Be³⁺ in a spherical cavity with a screening cloud and a Robin wall: Temple and Lehmann bounds

In atomic units, H = −½∇² − 4/r + 4 − (16/27)r² acts in the 3D continuum region r < 1.5, with ∂ψ/∂r = 0.25ψ at r = 1.5. The terms after the first two are the potential of a uniform cloud of charge −4 that fills the ball. Enclose E, the lowest level with ℓ = 3. Levels are counted within that sector.

Bounds, including intermediate ones, are rounded outwards (lower ones down, upper ones up). Gaps and percentages come from the printed numbers.

If E < ρ ≤ E₂, the second level, then (H − E)(H − ρ) ≥ 0. That gives Temple's E ≥ ⟨H⟩ − variance/(ρ − ⟨H⟩) whenever ⟨H⟩ < ρ. A polynomial with one node whose local energy Hψ/ψ is proved to exceed 15 shows that E₂ does too. Take ρ = 15.

Put r = 1.5x and write the radial function as r³ f(x). On 0 < x < 1,
  Hf = [−2x f″ − 16f′ − (24 − 36x + 12x³)f]/(9x).
The measure is x⁸ dx, and f needs f′(1) = −(21/8)f(1). The first three basis functions are
  f₁ = 29 − 21x,  Hf₁ = −40/x + 172 − 84x − (116/3)x² + 28x³
  f₂ = 37x − 29x²,  Hf₂ = −(592/9)/x + 52/3 + (676/3)x − 116x² − (148/3)x³ + (116/3)x⁴
  f₃ = 45x² − 37x³,  Hf₃ = −180 + (380/3)x + (836/3)x² − 148x³ − 60x⁴ + (148/3)x⁵
i, j | ⟨fᵢ, fⱼ⟩ | ⟨fᵢ, Hfⱼ⟩ | ⟨Hfᵢ, Hfⱼ⟩
1, 1 | 5809/495 | 297827/6435 | 1670728/9009
1, 2 | 2411/220 | 8518/195 | 24715211/135135
2, 2 | 8849/858 | 17219054/405405 | 832283338/4135131
1, 3 | 8785/858 | 618664/15015 | 137720962/765765
2, 3 | 3531/364 | 352789/8580 | 896159065/4135131
3, 3 | 12529/1365 | 6933163/170170 | ≈250.911521

Alone, f₁ has ⟨H⟩ = 297827/75517 ≈ 3.9438 and variance 0.2489. Subtracting 0.2489/11.06 ≈ 0.0225 gives E ≥ 3.9213.
The 2×2 secular equation ε² − 19.7040ε + 61.9270 ≈ 0 has roots 3.9246 and 15.780 (rounded up), so E ≤ 3.9246. Lehmann's vector, which maximizes the Temple bound, is near
  f = 7f₁ − 2f₂ = 203 − 221x + 58x²,
  Hf = −(1336/9)/x + 3508/3 − (3116/3)x − (116/3)x² + (884/3)x³ − (232/3)x⁴,
with ⟨H⟩ ≈ 3.925366 and variance 0.01069. Subtracting 0.01069/11.07 ≈ 0.000966 gives E ≥ 3.924400.
The 3×3 secular equation ε³ − 52.0318ε² + 685.845ε − 1950.64 ≈ 0 has roots 3.9245, 15.025 and 33.084 (rounded up), so E ≤ 3.9245. Lehmann's vector is near
  f = 13f₁ − 8f₂ + 2f₃ = 377 − 569x + 322x² − 74x³,
  Hf = (56/9)/x + 5212/3 − (7924/3)x + (2948/3)x² + (1388/3)x³ − (1288/3)x⁴ + (296/3)x⁵,
with ⟨H⟩ ≈ 3.925556 and variance 0.01255. Subtracting 0.01255/11.07 ≈ 0.001134 gives E ≥ 3.92442.

More polynomials close the gap, which is given relative to Δ = E₂ − E ≈ 11.1:
functions | Ritz upper | Temple with Ritz's vector | Lehmann lower | gap/Δ | seconds
1 | 3.944 | 3.921 | 3.921 | 0.0021 | 0.002
2 | 3.92455 | 3.92427 | 3.92440 | 1.4e-5 | 0.003
3 | 3.924439 | 3.924412 | 3.924422 | 1.5e-6 | 0.003
4 | 3.924433576 | 3.924433504 | 3.924433549 | 2.4e-9 | 0.005

At ρ = 15, raising the lower bound from 3.924422 to 3.924433549 closes 68% of the 3-function gap.

Local-energy bounds on the lowest level at four values of ℓ:
ℓ | lower | upper
0 | −4.147 | −4.146
1 | 0.181 | 0.182
2 | 1.848 | 1.849
3 | 3.924 | 3.925
So E lies above the lowest levels of ℓ = 0, 1 and 2.